LiH₂³⁺ as an unsymmetric line: a lower bound from the local energy of a Jastrow function, built term by term from a shortlist

Two electrons move around these fixed nuclei, with positions (x, y, z) in bohr:
  1: charge 3 at (0, 0, 0.01)
  2: charge 1 at (0, 0, 0.71)
  3: charge 1 at (0, 0, −0.97)
E is the ground-state energy. In atomic units, without the constant repulsion between the nuclei, H = −∇²/2 + V, where ∇ acts on the coordinates of both electrons, u is the distance between them, and V is 1/u plus the sum over electrons and nuclei of −(charge)/(distance). Write Δ for ∇².
A variational calculation with many Gaussians gives −12.041, a little above E (computed). The task is to prove a lower bound without a basis set.

Terms that are alike share a coefficient, and are written as sums:
  Σ is over all the nuclei
  Σ_A is over nucleus 1
  Σ_B is over nucleus 2
  Σ_C is over nucleus 3
  Σ_K is over the pair (1, 2), 0.70 apart
  Σ_L is over the pair (1, 3), 0.98 apart
  Σ_M is over the pair (2, 3), 1.7 apart
  Σ_T is over the triple (1, 2, 3)
Inside a sum, a, b and d are an electron's distances from the first, second and third nucleus. So |∇a| = 1 and Δa = 2/a, and c = ∇a·∇b is the cosine of the angle between the directions to the two nuclei. Also r² = x² + y² + z². A term for one electron stands for its sum over both.
Terms for both electrons depend on u and, inside a sum, on the electrons' distances a₁ and a₂ from the nucleus, on Hylleraas's coordinates s = a₁ + a₂ and t = a₁ − a₂, and on the scalar product h of their positions measured from it. In those terms p = a₁a₂, and c is instead h/p, the cosine of the angle between the electrons. Then
  |∇s|² = 2, |∇t|² = 2, |∇u|² = 2, |∇h|² = (s² + t²)/2, ∇s·∇t = 0, ∇s·∇u = s(1 − c)/u, ∇s·∇h = sc, ∇t·∇u = t(1 + c)/u, ∇t·∇h = −tc, ∇u·∇h = −u, Δs = 2s/p, Δt = −2t/p, Δu = 4/u, Δh = 0.

The local energy of φ = exp(−S) is
  W = Hφ/φ = V + ΔS/2 − |∇S|²/2.
For any state ψ, integration by parts gives ⟨ψ|H − W|ψ⟩ = ∫|∇ψ − ψ∇φ/φ|²/2 ≥ 0, so E ≥ inf W (Barta's inequality). Here S must be finite inside the region. It may have cusps, but no kink across a surface, which would add a delta function to W. W is concave in the coefficients of S, so optimizing them is a convex problem with one constraint for each configuration, and only a few constraints are active. Adding a multiple of f to S changes W at the rate Δf/2 − ∇S·∇f. It can raise the best bound by at most its coefficient times the sum of these rates, weighted by the active constraints' Lagrange multipliers. Limits are for ε → 0⁺. Where W diverges, the constraint is that its leading coefficient is not negative, and the rates are those of that coefficient. The rates use the printed coefficients. Multipliers and optimized values are only computed. The multipliers add up to 1, apart from those where W diverges, and negligible ones are left out. “Proved” means that W ≥ the bound was verified for all configurations by interval arithmetic on boxes, with 1/r as a coordinate far away, and with each pole bounded through its coefficient. In six dimensions that is costly, so only the last S is proved. To keep it affordable, the optimization holds the coefficient of each pole at a nucleus above 0.036, and that of 1/u above 0.15. The proved bound is rounded down, and the gaps and the final percentage come from the printed energies.

Start with S = α Σ_A(a) + β Σ_B(a) + γ Σ_C(a), a product of orbitals on all the nuclei. W's poles at the nuclei must not be negative, so α ≥ 3, β ≥ 1 and γ ≥ 1. But far away all the ∇a are parallel, so |∇S|² tends to at least 50, and the best bound is only −25. S needs each cusp only near its own nucleus.

The first new term comes from a scan of logarithms and reciprocals of sums over the nuclei, with constants sized from the charges and the variational calculation. Every candidate in turn is added, with all the coefficients roughly optimized, and one is picked by how much of the gap to the computed E it closes, with a penalty for its length. The other candidates shown are sampled afterwards, favouring those that gain, but leaving out any that beat it or nearly tie.

Round 1. About 170 candidates are tried for a term δf, including these:
  f = ln(10 Σ_A(exp(−1.5a)) + Σ_B(exp(−1.5a)) + Σ_C(exp(−1.5a))).
  f = ln(Σ_A(exp(−3a)) + 0.7 Σ_B(exp(−3a)) + Σ_C(exp(−3a))).
  f = ln(1.5 Σ_A(exp(−3a)) + Σ_B(exp(−3a)) + Σ_C(exp(−3a))).
  f = ln(Σ(1/(2 + a)⁴)), for which, with m for the sum, ∇m = Σ((−4/(2 + a)⁵)∇a), Δm = Σ(20/(2 + a)⁶ − 8/(a(2 + a)⁵)) and Δf = Δm/m − |∇m|²/m².
  f = ln(Σ_A(exp(−6a)) + 0.5 Σ_B(exp(−6a)) + Σ_C(exp(−6a))).
With all the coefficients optimized again:
  f | best δ | bound
  ln(10 Σ_A(exp(−1.5a)) + Σ_B(exp(−1.5a)) + Σ_C(exp(−1.5a))) | −3.5 | −12.9
  ln(Σ_A(exp(−3a)) + 0.7 Σ_B(exp(−3a)) + Σ_C(exp(−3a))) | −0.38 | −13.2
  ln(1.5 Σ_A(exp(−3a)) + Σ_B(exp(−3a)) + Σ_C(exp(−3a))) | −0.38 | −13.1
  ln(Σ(1/(2 + a)⁴)) | −0.92 | −13.6
  ln(Σ_A(exp(−6a)) + 0.5 Σ_B(exp(−6a)) + Σ_C(exp(−6a))) | −0.14 | −14.1
Keep ln(10 Σ_A(exp(−1.5a)) + Σ_B(exp(−1.5a)) + Σ_C(exp(−1.5a))), so that S = α Σ_A(a) + β Σ_B(a) + γ Σ_C(a) + δ ln(10 Σ_A(exp(−1.5a)) + Σ_B(exp(−1.5a)) + Σ_C(exp(−1.5a))).
Refined further, the optimum has δ ≈ −3.37, γ ≈ −0.0447, β ≈ −0.023 and α ≈ −1.75, and before rounding gives inf W ≈ −12.93 (computed), which leaves a gap of 0.89 to the computed E.
At the optimum, the active constraints are:
  (1) electron 1 at (0.33, 0, −0.21), 0.40 from nucleus 1; electron 2 at (−0.39, 0, 0.44), 0.47 from nucleus 2; u ≈ 0.97: multiplier 1
  (2) electron 1 at (ε, 0, 0.01), on nucleus 1; electron 2 at (1.8, 0, 2), 2.2 from nucleus 2; u ≈ 2.7: εW → α − 1.42δ − 3 (to three digits), multiplier 1.6

Later terms often gain nothing until others are there, so a larger search, which is not shown, first makes a shortlist. From about 290 simple terms, sized in the same way, it adds many to S, picking each to reduce the mean square of W's shortfall below a goal near the computed E. It then drops the least useful of them until 10 are left, and repeats the adding and dropping twice more.
The later rounds go back to the S of round 1, and only decide in what order to add these terms, and when to stop. Each optimizes roughly with every unused one, then fully with the three that look best, and keeps the best of those. Their pairs are tried too, and the best pair is kept instead if it does clearly better and none of the three gains much alone. Only then are the pairs shown, without near-ties. A few other terms are drawn at random for comparison. They are never kept, and are left out if they nearly tie with the best of the three, or beat it.

Round 2. The shortlist has 10 candidates for a term ηf, and these look best:
  f = u/(1 + u), Δf = 4/(u(1 + u)) − 8/(1 + u)² + 4u/(1 + u)³.
  f = Σ_A(1/((1 + a₁²)(1 + a₂²))).
  f = Σ(u²/(2 + s + u)²), Δf = Σ(12/(2 + s + u)² − 8s(1 − c)/(2 + s + u)³ − 24u/(2 + s + u)³ − 4su²/(p(2 + s + u)³) + 12su(1 − c)/(2 + s + u)⁴ + 24u²/(2 + s + u)⁴).
Others, for comparison:
  f = Σ_B(u²/(1 + s)²), Δf = Σ_B(12/(1 + s)² − 8s(1 − c)/(1 + s)³ − 4su²/(p(1 + s)³) + 12u²/(1 + s)⁴).
  f = Σ_B(t²/(2 + s)²), Δf = Σ_B(4/(2 + s)² − 4t²/(p(2 + s)²) − 4st²/(p(2 + s)³) + 12t²/(2 + s)⁴).
  f = ln(5 Σ_A(exp(−4a)) + Σ_B(exp(−4a)) + Σ_C(exp(−4a))).
With all the coefficients optimized again:
  f | rates at (1), (2) | weighted sum | best η | bound
  u/(1 + u) | −1.2, 0 | −1.2 | −0.42 | −12.62
  Σ_A(1/((1 + a₁²)(1 + a₂²))) | 0.55, 0 | 0.55 | 0.18 | −12.87
  Σ(u²/(2 + s + u)²) | −0.80, −0.036 | −0.86 | −0.33 | −12.73
  Σ_B(u²/(1 + s)²) | −0.99, 0 | −0.99 | −0.22 | −12.77
  Σ_B(t²/(2 + s)²) | −0.040, 0 | −0.04 | no gain (meaning under about 1% of what is left to gain)
  ln(5 Σ_A(exp(−4a)) + Σ_B(exp(−4a)) + Σ_C(exp(−4a))) | 6.87, −3.94 | 0.57 | 0.031 | −12.92
Keep u/(1 + u), so that S = α Σ_A(a) + β Σ_B(a) + γ Σ_C(a) + δ ln(10 Σ_A(exp(−1.5a)) + Σ_B(exp(−1.5a)) + Σ_C(exp(−1.5a))) + ηu/(1 + u).
Refined further, the optimum has η ≈ −0.416, δ ≈ −3.59, γ ≈ −0.0933, β ≈ −0.0746 and α ≈ −2.01, and before rounding gives inf W ≈ −12.62 (computed), which leaves a gap of 0.58.
At the optimum, the active constraints are:
  (1) electron 1 at (0.19, 0, −0.01), 0.19 from nucleus 1; electron 2 at (1.25, 0, −0.14), 1.3 from nucleus 1; u ≈ 1.1: multiplier 0.75
  (2) electron 1 at (−0.02, 0, 0.5), 0.21 from nucleus 2; electron 2 at (0.14, 0, −0.39), 0.42 from nucleus 1; u ≈ 0.90: multiplier 0.24
  (3) electron 1 at (0, 0, 0.16), 0.15 from nucleus 1; electron 2 at (0, 0, 0.55), 0.16 from nucleus 2; u ≈ 0.39: multiplier 0.01

Round 3. The shortlist has nine candidates for a term ζf, and these look best:
  f = Σ_A(t²/(0.5 + u)²), Δf = Σ_A(4/(0.5 + u)² − 4t²/(p(0.5 + u)²) − 8t²(2 + c)/(u(0.5 + u)³) + 12t²/(0.5 + u)⁴).
  f = Σ(t²/(0.5 + s)²), Δf = Σ(4/(0.5 + s)² − 4t²/(p(0.5 + s)²) − 4st²/(p(0.5 + s)³) + 12t²/(0.5 + s)⁴).
  f = Σ(t²/((1 + s)(1 + u))), Δf = Σ(4/((1 + s)(1 + u)) − 4t²/(p(1 + s)(1 + u)) − 4t²(2 + c)/(u(1 + s)(1 + u)²) + 4t²/((1 + s)(1 + u)³) − 2st²/(p(1 + s)²(1 + u)) + 2st²(1 − c)/(u(1 + s)²(1 + u)²) + 4t²/((1 + s)³(1 + u))).
Others, for comparison:
  f = ln(0.03 Σ_A(exp(−1.5a)) + Σ_B(exp(−1.5a)) + Σ_C(exp(−1.5a))).
  f = Σ_A(u²/(2 + s)), Δf = Σ_A(12/(2 + s) − 4s(1 − c)/(2 + s)² − 2su²/(p(2 + s)²) + 4u²/(2 + s)³).
With all the coefficients optimized again:
  f | rates at (1), (2), (3) | weighted sum | best ζ | bound
  Σ_A(t²/(0.5 + u)²) | −5.2, 1.1, −6.6 | −3.7 | −0.039 | −12.503
  Σ(t²/(0.5 + s)²) | −1.4, −4.8, −2.3 | −2.2 | −0.057 | −12.559
  Σ(t²/((1 + s)(1 + u))) | −2.3, −4.0, −2.1 | −2.7 | −0.10 | −12.500
  ln(0.03 Σ_A(exp(−1.5a)) + Σ_B(exp(−1.5a)) + Σ_C(exp(−1.5a))) | 3.4, −9.7, −13 | 0.092 | no gain
  Σ_A(u²/(2 + s)) | 1.9, −1.0, 2.6 | 1.2 | 0.019 | −12.595
Keep Σ(t²/((1 + s)(1 + u))), so that S = α Σ_A(a) + β Σ_B(a) + γ Σ_C(a) + δ ln(10 Σ_A(exp(−1.5a)) + Σ_B(exp(−1.5a)) + Σ_C(exp(−1.5a))) + ηu/(1 + u) + ζ Σ(t²/((1 + s)(1 + u))).
Refined further, the optimum has ζ ≈ −0.105, η ≈ −0.402, δ ≈ −3.29, γ ≈ −0.0664, β ≈ −0.0261 and α ≈ −1.62, and before rounding gives inf W ≈ −12.5 (computed), which leaves a gap of 0.46.
At the optimum, the active constraints are:
  (1) electron 1 at (0.45, 0, −0.18), 0.49 from nucleus 1; electron 2 at (−0.49, 0, 0.4), 0.58 from nucleus 2; u ≈ 1.1: multiplier 0.47
  (2) electron 1 at (0.11, 0, −0.14), 0.19 from nucleus 1; electron 2 at (0.63, 0, −0.58), 0.74 from nucleus 3; u ≈ 0.68: multiplier 0.31
  (3) electron 1 at (0.09, 0, 0.17), 0.18 from nucleus 1; electron 2 at (0.3, 0, 0.67), 0.30 from nucleus 2; u ≈ 0.54: multiplier 0.22
  (4) electron 1 at (ε, 0, 0.01), on nucleus 1; electron 2 at (0.8/ε, 0, 0.6/ε), far away: εW → α − 1.42δ − 3 (to three digits), multiplier 0.45

Round 4. The shortlist has eight candidates for a term κf, and these look best:
  f = Σ_A(1/((1 + a₁²)(1 + a₂²))).
  f = Σ_A(t²/(0.5 + u)²).
  f = Σ(t²/(0.5 + s)²).
Others, for comparison:
  f = Σ_M(ln(0.2 + ab)), Δf = Σ_M(2a/(b(0.2 + ab)) + 2b/(a(0.2 + ab)) + 2c/(0.2 + ab) − a²/(0.2 + ab)² − b²/(0.2 + ab)² − 2abc/(0.2 + ab)²).
  f = Σ_B(h²/(2 + s)⁴), Δf = Σ_B((s² + t²)/(2 + s)⁴ − 8h²s/(p(2 + s)⁵) − 16hsc/(2 + s)⁵ + 40h²/(2 + s)⁶).
With all the coefficients optimized again:
  f | rates at (1), (2), (3), (4) | weighted sum | best κ | bound
  Σ_A(1/((1 + a₁²)(1 + a₂²))) | 0.99, 0.18, −0.25, 0 | 0.47 | 0.090 | −12.473
  Σ_A(t²/(0.5 + u)²) | 0.79, −5.9, −6.2, 0 | −2.8 | −0.016 | −12.468
  Σ(t²/(0.5 + s)²) | 1.0, 0.059, 1.0, 0 | 0.71 | 0.058 | −12.470
  Σ_M(ln(0.2 + ab)) | −2.6, −0.81, 3.9, 0 | −0.62 | no gain
  Σ_B(h²/(2 + s)⁴) | 0.010, −0.031, 0.0060, 0 | −0.0036 | −2.2 | −12.496
Some pairs, as κf + νg:
  f | g | best κ, ν | bound
  Σ(t²/(0.5 + s)²) | Σ_A(1/((1 + a₁²)(1 + a₂²))) | 0.069, 0.057 | −12.46
  Σ_A(t²/(0.5 + u)²) | Σ_A(1/((1 + a₁²)(1 + a₂²))) | −0.023, 0.085 | −12.44
  Σ_A(t²/(0.5 + u)²) | Σ(t²/(0.5 + s)²) | −0.012, 0.042 | −12.45
Keep Σ_A(t²/(0.5 + u)²) and Σ_A(1/((1 + a₁²)(1 + a₂²))), so that S = α Σ_A(a) + β Σ_B(a) + γ Σ_C(a) + δ ln(10 Σ_A(exp(−1.5a)) + Σ_B(exp(−1.5a)) + Σ_C(exp(−1.5a))) + ηu/(1 + u) + ζ Σ(t²/((1 + s)(1 + u))) + κ Σ_A(t²/(0.5 + u)²) + ν Σ_A(1/((1 + a₁²)(1 + a₂²))).
Refined further, the optimum has ν ≈ 0.0939, κ ≈ −0.0244, ζ ≈ −0.0975, η ≈ −0.425, δ ≈ −3.25, γ ≈ −0.0674, β ≈ −0.0222 and α ≈ −1.57, and before rounding gives inf W ≈ −12.44 (computed), which leaves a gap of 0.40.
At the optimum, the active constraints are:
  (1) electron 1 at (0.3, 0, −0.16), 0.34 from nucleus 1; electron 2 at (−0.35, 0, 0.49), 0.41 from nucleus 2; u ≈ 0.92: multiplier 0.632
  (2) electron 1 at (0, 0, −0.15), 0.16 from nucleus 1; electron 2 at (0.1/ε, 0, 1/ε), far away: multiplier 0.26
  (3) electron 1 at (0.07, 0, 0.17), 0.17 from nucleus 1; electron 2 at (0.18, 0, 0.58), 0.22 from nucleus 2; u ≈ 0.42: multiplier 0.1
  (4) electron 1 at (−0.21, 0, −0.11), 0.24 from nucleus 1; electron 2 at (6.3, 0, 2.3), 6.5 from nucleus 2; u ≈ 6.9: multiplier 0.008
  (5) electron 1 at (ε, 0, 0.01), on nucleus 1; electron 2 at (0.8/ε, 0, 0.6/ε), far away: εW → α − 1.42δ − 3 (to three digits), multiplier 0.27
  (6) electron 1 at (0.09, 0, −0.11), 0.15 from nucleus 1; electron 2 at (0.09 + 0.8ε, −0.4ε, 0.4ε − 0.11), 0.15 from nucleus 1; u → 0: εW → 2.04η + 1.02 (to three digits), multiplier 0.24

Round 5. The shortlist has six candidates for a term τf, and these look best:
  f = Σ(t²/(0.5 + s)²).
  f = Σ_T(ln(a² + b² + d²)).
  f = Σ(u²/(2 + s + u)²).
Others, for comparison:
  f = ln(0.1 Σ_A(exp(−4a)) + Σ_B(exp(−4a)) + Σ_C(exp(−4a))).
  f = Σ_A(t²/(1 + s)³), Δf = Σ_A(4/(1 + s)³ − 4t²/(p(1 + s)³) − 6st²/(p(1 + s)⁴) + 24t²/(1 + s)⁵).
One term drawn for comparison is left out, because its weighted sum of rates is unreliable.
With all the coefficients optimized again:
  f | rates at (1), (2), (3), (4), (5), (6) | weighted sum | best τ | bound
  Σ(t²/(0.5 + s)²) | 0.54, 0, 0.52, −0.85, 0, 0 | 0.39 | 0.070 | −12.42
  Σ_T(ln(a² + b² + d²)) | 0.23, 5.4, 1.4, 2.2, 0, 0 | 1.7 | 0.063 | −12.41
  Σ(u²/(2 + s + u)²) | −0.70, 0, 1.1, −0.38, 0, 0 | −0.34 | −0.18 | −12.40
  ln(0.1 Σ_A(exp(−4a)) + Σ_B(exp(−4a)) + Σ_C(exp(−4a))) | −0.581, 10.8, −24.1, 15.3, −2.21, 0 | −0.44 | no gain
  Σ_A(t²/(1 + s)³) | 0.25, 0, −0.10, −0.022, 0, 0 | 0.15 | 0.23 | −12.41
Keep Σ(u²/(2 + s + u)²), so that S = α Σ_A(a) + β Σ_B(a) + γ Σ_C(a) + δ ln(10 Σ_A(exp(−1.5a)) + Σ_B(exp(−1.5a)) + Σ_C(exp(−1.5a))) + ηu/(1 + u) + ζ Σ(t²/((1 + s)(1 + u))) + κ Σ_A(t²/(0.5 + u)²) + ν Σ_A(1/((1 + a₁²)(1 + a₂²))) + τ Σ(u²/(2 + s + u)²).
Refined further, the optimum has τ ≈ −0.18, ν ≈ −0.0266, κ ≈ −0.0645, ζ ≈ −0.079, η ≈ −0.425, δ ≈ −3.5, γ ≈ −0.0962, β ≈ −0.0533 and α ≈ −1.92, and before rounding gives inf W ≈ −12.4 (computed), which leaves a gap of 0.36.
At the optimum, the active constraints are:
  (1) electron 1 at (0.34, 0, −0.25), 0.43 from nucleus 1; electron 2 at (−0.35, 0, 0.44), 0.44 from nucleus 2; u ≈ 0.98: multiplier 0.36
  (2) electron 1 at (0.24, 0, 0.09), 0.25 from nucleus 1; electron 2 at (0.23, 0, 0.56), 0.27 from nucleus 2; u ≈ 0.47: multiplier 0.31
  (3) electron 1 at (0, 0, −0.14), 0.15 from nucleus 1; electron 2 at (0.3/ε, 0, 1/ε), far away: multiplier 0.29
  (4) electron 1 at (−0.02, 0, −0.21), 0.22 from nucleus 1; electron 2 at (0.49, 0, −0.51), 0.67 from nucleus 3; u ≈ 0.59: multiplier 0.04
  (5) electron 1 at (ε, 0, 0.01), on nucleus 1; electron 2 at (0.8/ε, 0, 0.6/ε), far away: εW → α − 1.42δ − 3 (to three digits), multiplier 0.22
  (6) electron 1 at (0.09, 0, −0.11), 0.15 from nucleus 1; electron 2 at (0.09 + 0.8ε, −0.4ε, 0.4ε − 0.11), 0.15 from nucleus 1; u → 0: εW → 2.04η + 1.02 (to three digits), multiplier 0.031

Round 6. The shortlist has five candidates for a term ξf, and these look best:
  f = 1/Σ(1/(0.2 + a)), for which, with m for the sum, ∇m = Σ((−1/(0.2 + a)²)∇a), Δm = Σ(2/(0.2 + a)³ − 2/(a(0.2 + a)²)) and Δf = 2|∇m|²/m³ − Δm/m².
  f = Σ_T(ln(a² + b² + d²)).
  f = Σ(t²/(0.5 + s)²).
Others, for comparison:
  f = Σ_K(b/(1 + a)), Δf = Σ_K(2/(b(1 + a)) − 2b/(a(1 + a)²) − 2c/(1 + a)² + 2b/(1 + a)³).
  f = Σ(t²/(0.5 + s + u)), Δf = Σ(4/(0.5 + s + u) − 4t²/(p(0.5 + s + u)) − 4t²(2 + c)/(u(0.5 + s + u)²) − 2st²/(p(0.5 + s + u)²) + 4st²(1 − c)/(u(0.5 + s + u)³) + 8t²/(0.5 + s + u)³).
  f = ln(Σ_A(exp(−4a)) + Σ_B(exp(−4a)) + 2 Σ_C(exp(−4a))).
With all the coefficients optimized again:
  f | rates at (1), (2), (3), (4), (5), (6) | weighted sum | best ξ | bound
  1/Σ(1/(0.2 + a)) | −0.39, 0.42, −0.15, −0.13, 0.52, 0 | 0.056 | no gain
  Σ_T(ln(a² + b² + d²)) | −0.52, 0.72, 5.5, 2.9, 0, 0 | 1.7 | 0.067 | −12.34
  Σ(t²/(0.5 + s)²) | 0.39, 0.97, 0, 1.1, 0, 0 | 0.49 | 0.10 | −12.36
  Σ_K(b/(1 + a)) | 0.61, 3.3, −4.1, −3.1, −0.70, 0 | −0.22 | −0.054 | −12.39
  Σ(t²/(0.5 + s + u)) | −0.14, 0.31, −10, 1.1, −1.2, 0 | −3.1 | −0.037 | −12.36
  ln(Σ_A(exp(−4a)) + Σ_B(exp(−4a)) + 2 Σ_C(exp(−4a))) | 4.8, −7.4, 2.1, −0.63, −3.6, 0 | −0.77 | −0.022 | −12.39
Keep Σ_T(ln(a² + b² + d²)), so that S = α Σ_A(a) + β Σ_B(a) + γ Σ_C(a) + δ ln(10 Σ_A(exp(−1.5a)) + Σ_B(exp(−1.5a)) + Σ_C(exp(−1.5a))) + ηu/(1 + u) + ζ Σ(t²/((1 + s)(1 + u))) + κ Σ_A(t²/(0.5 + u)²) + ν Σ_A(1/((1 + a₁²)(1 + a₂²))) + τ Σ(u²/(2 + s + u)²) + ξ Σ_T(ln(a² + b² + d²)).
Refined further, the optimum has ξ ≈ 0.0654, τ ≈ −0.192, ν ≈ 0.166, κ ≈ −0.0666, ζ ≈ −0.0677, η ≈ −0.425, δ ≈ −3.4, γ ≈ −0.102, β ≈ −0.0262 and α ≈ −1.78, and before rounding gives inf W ≈ −12.34 (computed), which leaves a gap of 0.30.
At the optimum, the active constraints are:
  (1) electron 1 at (0.36, 0.01, −0.29), 0.47 from nucleus 1; electron 2 at (−0.36, 0, 0.38), 0.49 from nucleus 2; u ≈ 0.98: multiplier 0.34
  (2) electron 1 at (−0.01, 0.37, −0.12), 0.39 from nucleus 1; electron 2 at (2.24, 0, −0.44), 2.3 from nuclei 1 and 3; u ≈ 2.3: multiplier 0.28
  (3) electron 1 at (0.24, 0, 0.08), 0.25 from nucleus 1; electron 2 at (0.21, 0, 0.53), 0.28 from nucleus 2; u ≈ 0.45: multiplier 0.27
  (4) electron 1 at (−0.03, 0, −0.2), 0.21 from nucleus 1; electron 2 at (0.32, 0, −0.49), 0.58 from nucleus 3; u ≈ 0.45: multiplier 0.11
  (5) electron 1 at (ε, 0, 0.01), on nucleus 1; electron 2 at (0.8/ε, 0, 0.6/ε), far away: εW → α − 1.42δ − 3 (to three digits), multiplier 1.1
  (6) electron 1 at (0.09, 0, −0.11), 0.15 from nucleus 1; electron 2 at (0.09 + 0.8ε, −0.4ε, 0.4ε − 0.11), 0.15 from nucleus 1; u → 0: εW → 2.04η + 1.02 (to three digits), multiplier 0.019

Round 7. The shortlist has four candidates for a term θf, and these look best:
  f = Σ_L(1/(0.5 + ab)), Δf = Σ_L(−2a/(b(0.5 + ab)²) − 2b/(a(0.5 + ab)²) − 2c/(0.5 + ab)² + 2a²/(0.5 + ab)³ + 2b²/(0.5 + ab)³ + 4abc/(0.5 + ab)³).
  f = Σ_L(1/(0.05 + ab)), Δf = Σ_L(−2a/(b(0.05 + ab)²) − 2b/(a(0.05 + ab)²) − 2c/(0.05 + ab)² + 2a²/(0.05 + ab)³ + 2b²/(0.05 + ab)³ + 4abc/(0.05 + ab)³).
  f = 1/Σ(1/(0.2 + a)).
Others, for comparison:
  f = ln(1.5 Σ_A(exp(−4a)) + Σ_B(exp(−4a)) + Σ_C(exp(−4a))).
  f = Σ_A(ln(0.5 + a)), Δf = Σ_A(2/(a(0.5 + a)) − 1/(0.5 + a)²).
  f = Σ_B(ln(0.5 + a²)), Δf = Σ_B(6/(0.5 + a²) − 4a²/(0.5 + a²)²).
With all the coefficients optimized again:
  f | rates at (1), (2), (3), (4), (5), (6) | weighted sum | best θ | bound
  Σ_L(1/(0.5 + ab)) | 3.3, 2.3, 2.9, −1.8, −3.9, 0 | −1.9 | −0.041 | −12.30
  Σ_L(1/(0.05 + ab)) | 18, 17, 39, 10, −390, 0 | −410 | −0.00081 | −12.27
  1/Σ(1/(0.2 + a)) | −0.47, −1.3, 0.46, 0.080, 0.52, 0 | 0.18 | 0.59 | −12.26
  ln(1.5 Σ_A(exp(−4a)) + Σ_B(exp(−4a)) + Σ_C(exp(−4a))) | 6.82, 14.2, −6.68, −1.23, −3.80, 0 | 0.18 | no gain
  Σ_A(ln(0.5 + a)) | −2.4, −2.3, −0.40, 0.11, 2.0, 0 | 0.64 | 0.22 | −12.28
  Σ_B(ln(0.5 + a²)) | 0.45, −3.7, 6.6, −5.0, 0, 0 | 0.35 | 0.019 | −12.34
Keep 1/Σ(1/(0.2 + a)), so that S = α Σ_A(a) + β Σ_B(a) + γ Σ_C(a) + δ ln(10 Σ_A(exp(−1.5a)) + Σ_B(exp(−1.5a)) + Σ_C(exp(−1.5a))) + ηu/(1 + u) + ζ Σ(t²/((1 + s)(1 + u))) + κ Σ_A(t²/(0.5 + u)²) + ν Σ_A(1/((1 + a₁²)(1 + a₂²))) + τ Σ(u²/(2 + s + u)²) + ξ Σ_T(ln(a² + b² + d²)) + θ/Σ(1/(0.2 + a)).
Refined further, the optimum has θ ≈ 0.593, ξ ≈ 0.165, τ ≈ −0.191, ν ≈ 0.236, κ ≈ −0.0798, ζ ≈ −0.0357, η ≈ −0.424, δ ≈ −2.57, γ ≈ −0.0929, β ≈ 0.0223 and α ≈ −0.912, and before rounding gives inf W ≈ −12.261 (computed), which leaves a gap of 0.22.

Round 8. The shortlist has three candidates for a term ωf:
  f = Σ(t²/(0.5 + s)²).
  f = Σ_L(1/(0.5 + ab)).
  f = Σ_L(1/(0.05 + ab)).
Others, for comparison:
  f = ln(0.03 Σ_A(exp(−4a)) + Σ_B(exp(−4a)) + Σ_C(exp(−4a))).
  f = Σ_A(h/(0.5 + s)³), Δf = Σ_A(−6hs/(p(0.5 + s)⁴) − 6sc/(0.5 + s)⁴ + 24h/(0.5 + s)⁵).
  f = ln(Σ_A(exp(−2.5a)) + 0.2 Σ_B(exp(−2.5a)) + Σ_C(exp(−2.5a))).
  f = Σ_L(ab/(1 + a + b)), Δf = Σ_L(2a/(b(1 + a + b)) + 2b/(a(1 + a + b)) + 2c/(1 + a + b) − 2a(2 + c)/(1 + a + b)² − 2b(2 + c)/(1 + a + b)² + 4ab(1 + c)/(1 + a + b)³).
With all the coefficients optimized again:
  f | best ω | bound
  Σ(t²/(0.5 + s)²) | 0.12 | −12.191
  Σ_L(1/(0.5 + ab)) | −0.0099 | −12.258
  Σ_L(1/(0.05 + ab)) | −0.00024 | −12.237
  ln(0.03 Σ_A(exp(−4a)) + Σ_B(exp(−4a)) + Σ_C(exp(−4a))) | −0.0025 | −12.258
  Σ_A(h/(0.5 + s)³) | −0.031 | −12.258
  ln(Σ_A(exp(−2.5a)) + 0.2 Σ_B(exp(−2.5a)) + Σ_C(exp(−2.5a))) | no gain
  Σ_L(ab/(1 + a + b)) | no gain
Keep Σ(t²/(0.5 + s)²), so that S = α Σ_A(a) + β Σ_B(a) + γ Σ_C(a) + δ ln(10 Σ_A(exp(−1.5a)) + Σ_B(exp(−1.5a)) + Σ_C(exp(−1.5a))) + ηu/(1 + u) + ζ Σ(t²/((1 + s)(1 + u))) + κ Σ_A(t²/(0.5 + u)²) + ν Σ_A(1/((1 + a₁²)(1 + a₂²))) + τ Σ(u²/(2 + s + u)²) + ξ Σ_T(ln(a² + b² + d²)) + θ/Σ(1/(0.2 + a)) + ω Σ(t²/(0.5 + s)²).
Refined further, the optimum has ω ≈ 0.121, θ ≈ 0.594, ξ ≈ 0.156, τ ≈ −0.268, ν ≈ 0.215, κ ≈ −0.104, ζ ≈ −0.141, η ≈ −0.424, δ ≈ −2.52, γ ≈ −0.0833, β ≈ 0.0252 and α ≈ −0.847, and before rounding gives inf W ≈ −12.191 (computed), which leaves a gap of 0.15.

Round 9. The shortlist has two candidates for a term σf:
  f = Σ_L(1/(0.05 + ab)).
  f = Σ_L(1/(0.5 + ab)).
Others, for comparison:
  f = Σ_B(t²/((1 + s)(1 + u))), Δf = Σ_B(4/((1 + s)(1 + u)) − 4t²/(p(1 + s)(1 + u)) − 4t²(2 + c)/(u(1 + s)(1 + u)²) + 4t²/((1 + s)(1 + u)³) − 2st²/(p(1 + s)²(1 + u)) + 2st²(1 − c)/(u(1 + s)²(1 + u)²) + 4t²/((1 + s)³(1 + u))).
  f = Σ(t²/(2 + s + u)), Δf = Σ(4/(2 + s + u) − 4t²/(p(2 + s + u)) − 4t²(2 + c)/(u(2 + s + u)²) − 2st²/(p(2 + s + u)²) + 4st²(1 − c)/(u(2 + s + u)³) + 8t²/(2 + s + u)³).
  f = ln(Σ_A(exp(−4a)) + Σ_B(exp(−4a)) + 1.5 Σ_C(exp(−4a))).
With all the coefficients optimized again:
  f | best σ | bound
  Σ_L(1/(0.05 + ab)) | −0.000080 | −12.182
  Σ_L(1/(0.5 + ab)) | no gain
  Σ_B(t²/((1 + s)(1 + u))) | −0.021 | −12.189
  Σ(t²/(2 + s + u)) | −0.023 | −12.189
  ln(Σ_A(exp(−4a)) + Σ_B(exp(−4a)) + 1.5 Σ_C(exp(−4a))) | no gain
One pair, as σf + λg:
  f | g | best σ, λ | bound
  Σ_L(1/(0.05 + ab)) | Σ_L(1/(0.5 + ab)) | −0.00013, 0.0099 | −12.177
Keep Σ_L(1/(0.05 + ab)) and Σ_L(1/(0.5 + ab)), so that S = α Σ_A(a) + β Σ_B(a) + γ Σ_C(a) + δ ln(10 Σ_A(exp(−1.5a)) + Σ_B(exp(−1.5a)) + Σ_C(exp(−1.5a))) + ηu/(1 + u) + ζ Σ(t²/((1 + s)(1 + u))) + κ Σ_A(t²/(0.5 + u)²) + ν Σ_A(1/((1 + a₁²)(1 + a₂²))) + τ Σ(u²/(2 + s + u)²) + ξ Σ_T(ln(a² + b² + d²)) + θ/Σ(1/(0.2 + a)) + ω Σ(t²/(0.5 + s)²) + σ Σ_L(1/(0.05 + ab)) + λ Σ_L(1/(0.5 + ab)).
Refined further, the optimum has λ ≈ 0.00987, σ ≈ −0.000128, ω ≈ 0.132, θ ≈ 0.452, ξ ≈ 0.145, τ ≈ −0.28, ν ≈ 0.198, κ ≈ −0.106, ζ ≈ −0.171, η ≈ −0.419, δ ≈ −2.72, γ ≈ −0.0832, β ≈ 0.0147 and α ≈ −1.07, and before rounding gives inf W ≈ −12.177 (computed), which leaves a gap of 0.14.

With the coefficients rounded one at a time, optimizing the rest again, and with room left for the interval arithmetic,
  S = −Σ_A(a) + 0.02 Σ_B(a) − 0.081 Σ_C(a) − 2.66 ln(10 Σ_A(exp(−1.5a)) + Σ_B(exp(−1.5a)) + Σ_C(exp(−1.5a))) − 0.418u/(1 + u) − 0.16 Σ(t²/((1 + s)(1 + u))) − 0.11 Σ_A(t²/(0.5 + u)²) + 0.2 Σ_A(1/((1 + a₁²)(1 + a₂²))) − 0.3 Σ(u²/(2 + s + u)²) + 0.15 Σ_T(ln(a² + b² + d²)) + 0.5/Σ(1/(0.2 + a)) + 0.13 Σ(t²/(0.5 + s)²) − 0.00013 Σ_L(1/(0.05 + ab)) + 0.01 Σ_L(1/(0.5 + ab))
is proved to give E ≥ −12.2. Without the electrons' repulsion the energy would be −13.833 (computed), so the bound recovers about 91% of what the repulsion adds.